Pairing of 17 active electrons in levels of a ring: quasi-spin bounds

Above three frozen levels, the model keeps seven levels (m=±3, m=±4, m=±5, m=±6, m=±7, m=±8, m=±9) at ε = 0, 7, 16, 27, 40, 55, 72 (in model units), with room for 2, 2, 2, 2, 2, 2, 2 time-reversed pairs. Of the 17 electrons, one in m=±3 stays unpaired (seniority 1), and its fixed energy 0 is left out. With p_j pairs in level j, and S₊ = Σ S_j₊ creating a pair in any state,
H = 14 p₂ + 32 p₃ + 54 p₄ + 80 p₅ + 110 p₆ + 144 p₇ − G S₊S₋, G = 3.
Bound the lowest energy E in this sector.

Bounds are rounded outwards (lower ones down, upper ones up), and the terms that go into them to the safe side. Gaps come from the printed numbers, unless stated otherwise.

Blocking leaves Ω = 1, 2, 2, 2, 2, 2, 2 places for 8 pairs. The levels are quasi-spins 1/2, 1, 1, 1, 1, 1, 1, with S_j₊S_j₋ = p_j(Ω_j − p_j + 1). The Fermi sea p = (1, 2, 2, 2, 1, 0, 0) gives E ≤ 280 − 3·(1·1 + 2·1 + 2·1 + 2·1 + 1·2) = 253. The total quasi-spin is ≤ 13/2, so its Casimir gives S₊S₋ ≤ 8·6 = 48 and E ≥ 280 − 3·48 = 136. The state φ that attains 48 fills each level to 8/13, and has energy (8/13)·868 − 144 ≤ 390.16.

Cauchy–Schwarz. Here the hole ordering S₊S₋ = S₋S₊ + 3 does better. With weights w = 0.028, 0.063, 0.078, 0.109, 0.207, 0.257, 0.258 of sum 1, S₋S₊ ≤ Σ S_j₋S_j₊/w_j, so H ≥ Σ f_j(p_j) − 9 with convex f_j:
f₁ = −(3/0.028)(p + 1)(1 − p), increments 107.14
f₂ = 14 p − (3/0.063)(p + 1)(2 − p), increments 14.00, 109.24
f₃ = 32 p − (3/0.078)(p + 1)(2 − p), increments 32.00, 108.92
f₄ = 54 p − (3/0.109)(p + 1)(2 − p), increments 54.00, 109.05
f₅ = 80 p − (3/0.207)(p + 1)(2 − p), increments 80.00, 108.99
f₆ = 110 p − (3/0.257)(p + 1)(2 − p), increments 110.00, 133.35
f₇ = 144 p − (3/0.258)(p + 1)(2 − p), increments 144.00, 167.26
The 8 smallest increments end at 109.05 (next: 109.24) and give p = (1, 1, 2, 2, 2, 0, 0), so E ≥ 0 − 81.239 + 64 + 108 + 160 − 23.347 − 23.256 − 9 ≥ 195.15.

Pair vibrations (RPA). Close the lowest five levels, with nine pairs and energy 360. Let b = S_j₋/√Ω_j above and S_j₊/√Ω_j below. Then b†b is at most the number of excitations and [b, b†] ≤ 1, so Bogoliubov's sum of squares for true bosons, if stable, still bounds H from below. Give the bosons the coupling 2.3, and bound the other 0.7 of G by the Casimir. The modes solve
1/z + 2/(z − 14) + 2/(z − 32) + 2/(z − 54) + 2/(z − 80) + 2/(110 − z) + 2/(144 − z) = 1/2.3.
At z = 92.454 the left side is at most 0.0108162 + 0.0254927 + 0.0330831 + 0.0520102 + 0.1605910 + 0.1139861 + 0.0388003 < 1/2.3, so this chemical potential is stable, and the roots below that are ≤ 1.448, 17.537, 36.607, 59.906 and 92.454. Their shifts from the closed levels give the zero-point energy, and the missing pair counts at the chemical potential, so E ≥ 360 − 92.454 − (1.448 − 0) − (17.537 − 14) − (36.607 − 32) − (59.906 − 54) − (92.454 − 80) − 0.7·48 ≥ 205.99.

Two-level pieces. Write H as a sum of six pieces, each with one step of the spectrum and a share of G, so that E is at least the sum of their minima. With q pairs above level k, a piece is tridiagonal in q, for two quasi-spins that Perron–Frobenius makes maximal.
k | piece | quasi-spins | q | lowest ≥
1 | 14 q − 0.03 S₊S₋ | 1/2, 6 | 7 to 8 | 96.707
2 | 18 q − 0.03 S₊S₋ | 3/2, 5 | 5 to 8 | 89.005
3 | 22 q − 0.39 S₊S₋ | 5/2, 4 | 3 to 8 | 56.277
4 | 26 q − 1.26 S₊S₋ | 7/2, 3 | 1 to 6 | 2.497
5 | 30 q − 1.26 S₊S₋ | 9/2, 2 | 0 to 4 | −25.397
6 | 34 q − 0.03 S₊S₋ | 11/2, 1 | 0 to 2 | −0.962
Piece 1 has diagonal (96.71, 110.8) and off-diagonal −0.03·(√40). Shifted by −96.707, its pivots are 0.00300, 2.1 > 0.
Piece 2 has diagonal (89.01, 106.98, 125.07, 143.28) and off-diagonal −0.03·(√90, √112, √72). Shifted by −89.005, its pivots are 0.00500, 1.78, 36.0, 54 > 0.
Piece 6 has diagonal (−0.96, 32.89, 66.86) and off-diagonal −0.03·(8, √70). Shifted by 0.962, its pivots are 0.00200, 5.05, 68 > 0.
Summing all six, E ≥ 218.12.

Barta. No off-diagonal element of H is positive, so E is at least the least local energy Hψ/ψ of any ψ > 0. With the amplitude Π x_j^p_j on each placement of the 8 pairs, Hψ/ψ = Σ 2ε_j p_j − G[8 + (Σ p_j/x_j)(Σ (Ω_j − p_j) x_j)]. For x = 1, 0.89, 0.76, 0.63, 0.32, 0.13, 0.13, the five lowest of the 216 fillings p and the highest are
(1, 2, 2, 2, 1, 0, 0): 280 − 3·(8 + 12.1784·0.84) ≥ 225.31
(0, 2, 0, 0, 2, 2, 2): 696 − 3·(8 + 39.2665·3.78) ≥ 226.71
(1, 1, 0, 0, 2, 2, 2): 682 − 3·(8 + 39.1429·3.67) ≥ 227.03
(0, 1, 1, 0, 2, 2, 2): 714 − 3·(8 + 39.45862·3.91) ≥ 227.15
(0, 0, 2, 0, 2, 2, 2): 732 − 3·(8 + 39.6509·4.04) ≥ 227.43
(0, 0, 2, 2, 2, 0, 2): 620 − 3·(8 + 27.441·3.04) ≥ 345.73
So E ≥ 225.31.

The projected BCS state (S₁₊ + 0.85 S₂₊ + 0.66 S₃₊ + 0.43 S₄₊ + 0.17 S₅₊ + 0.057 S₆₊ + 0.032 S₇₊)⁸|blocked⟩/8! has a squared norm of about 0.000317, the t⁸ coefficient of (1 + t) (1 + 0.7225 t)² (1 + 0.4356 t)² (1 + 0.1849 t)² (1 + 0.0289 t)² (1 + 0.003249 t)² (1 + 0.001024 t)². It has ⟨p⟩ ≈ 0.984, 1.96, 1.93, 1.83, 1.09, 0.165, 0.0535 and, from unrounded values, Σ 2ε_j⟨p_j⟩ ≤ 300.5941 and ⟨S₊S₋⟩ ≥ 19.96197, so E ≤ 300.5941 − 3·19.96197 ≤ 240.709. Barta's least and greatest local energies Hψ/ψ for a converged ψ > 0 (216 components, 30 ms) give 240.051 ≤ E ≤ 240.052, with ⟨p⟩ ≈ 0.984, 1.96, 1.93, 1.85, 1.07, 0.162, 0.0546. That upper bound is a gain of 12.948 on the sea, of which this projected state misses 5.1%.

The column G = 3 gives the gap from each lower bound above to 240.052, as a share of that gain. The other two use their own gains, and retuned, unrounded bounds.
method | G = 0.75 | G = 3 | G = 12 | time
Casimir | 5425% | 804% | 79% | <1 ms
Cauchy–Schwarz | 1904% | 347% | 92% | 60 ms
bosons | 51% | 263% | 52% | 0.3 s
two-level pieces | 787% | 169% | 10% | 0.3 s
Barta | 358% | 114% | 6.6% | 90 ms